Quantum Max Cut on a graph with 5 vertices and 6 edges

On 5 qubits, hᵢⱼ = (1 − SWAPᵢⱼ)/2 projects on a singlet. Bound the top eigenvalue λ of Σ hᵢⱼ over the 6 edges 1–2, 2–3, 2–4, 2–5, 3–4, 4–5.

Bounds are rounded outwards (lower ones down, upper ones up). Percentages come from the printed bounds, and the share of λ that the matching achieves is rounded down.

Any state's score bounds λ from below. A maximum cut, {1,3,5} | {2,4}, misses 2–4, and scores 5/2 as a product state. Singlets on the matching 2–5, 3–4 leave 1/4 on the other edges, and score 2 + 4/4 = 3.

From above, a star of d edges has Σh ≤ (d+1)/2, so the positive parts of 2⟨h⟩ − 1 form a fractional matching. Its dual, yᵢ + yⱼ ≥ 1 with y = 1 on {2,4} (0 elsewhere), gives λ ≤ (6 + 2)/2 = 4.

Squares of Hermitian operators are nonnegative, and expand by h² = h and {hᵢⱼ, hᵢₖ} = (hᵢⱼ + hᵢₖ − hⱼₖ)/2.
  (7 − 4h₁₂ − 3(h₂₃ + h₂₅) − h₂₄)² = 49 − 26h₁₂ − 21(h₂₃ + h₂₅) − 8h₂₄ − 6(h₁₃ + h₁₅) − 2h₁₄ − 1.5(h₃₄ + h₄₅) − 4.5h₃₅, weight 7
  (5 − 2h₂₄ − 3(h₃₄ + h₄₅))² = 25 − 10h₂₄ − 13.5(h₃₄ + h₄₅) − 3(h₂₃ + h₂₅) − 4.5h₃₅, weight 13
The weighted sum is ≥ 0, with constant 7×49 + 13×25 = 668. Dropping non-edges, each coefficient of −h should reach 186:
  1–2: 7×26 = 182, short by 4
  2–3, 2–5: 7×21 + 13×3 = 186
  2–4: 7×8 + 13×10 = 186
  3–4, 4–5: 7×1.5 + 13×13.5 = 186
Since h ≤ 1, λ ≤ (668 + 4)/186 < 3.6130.

Diagonalization certifies 3.49999 ≤ λ ≤ 3.50001. Measured from the lower end, the stars are 14% off and these squares 3.2%. At level k of a hierarchy, a semidefinite program finds the best sum of squares of degree-k polynomials in Paulis or swaps:
  Pauli level 1 (7 moments): λ ≤ 4.5001, 29% off
  swap level 1 (16 moments): λ ≤ 3.50001, <0.001% off
  Pauli level 2 (16 moments): λ ≤ 3.50001, <0.001% off
  swap level 2 (16 moments): λ ≤ 3.50001, <0.001% off

Total spin 5/2 scores 0. For each lower total spin S, the top eigenvalue, and its bound from swap level 1 with ⟨hS²⟩ = S(S+1)⟨h⟩ imposed:
  S = 3/2, irrep [4,1], dimension 5 − 1 = 4: 2.5; bound 2.501
  S = 1/2, irrep [3,2], dimension 10 − 5 = 5: 3.5; bound 3.501
Only S = 1/2 has a bound reaching λ.

By the printed squares alone, the matching achieves 3/3.6130 ≥ 83.0% of λ.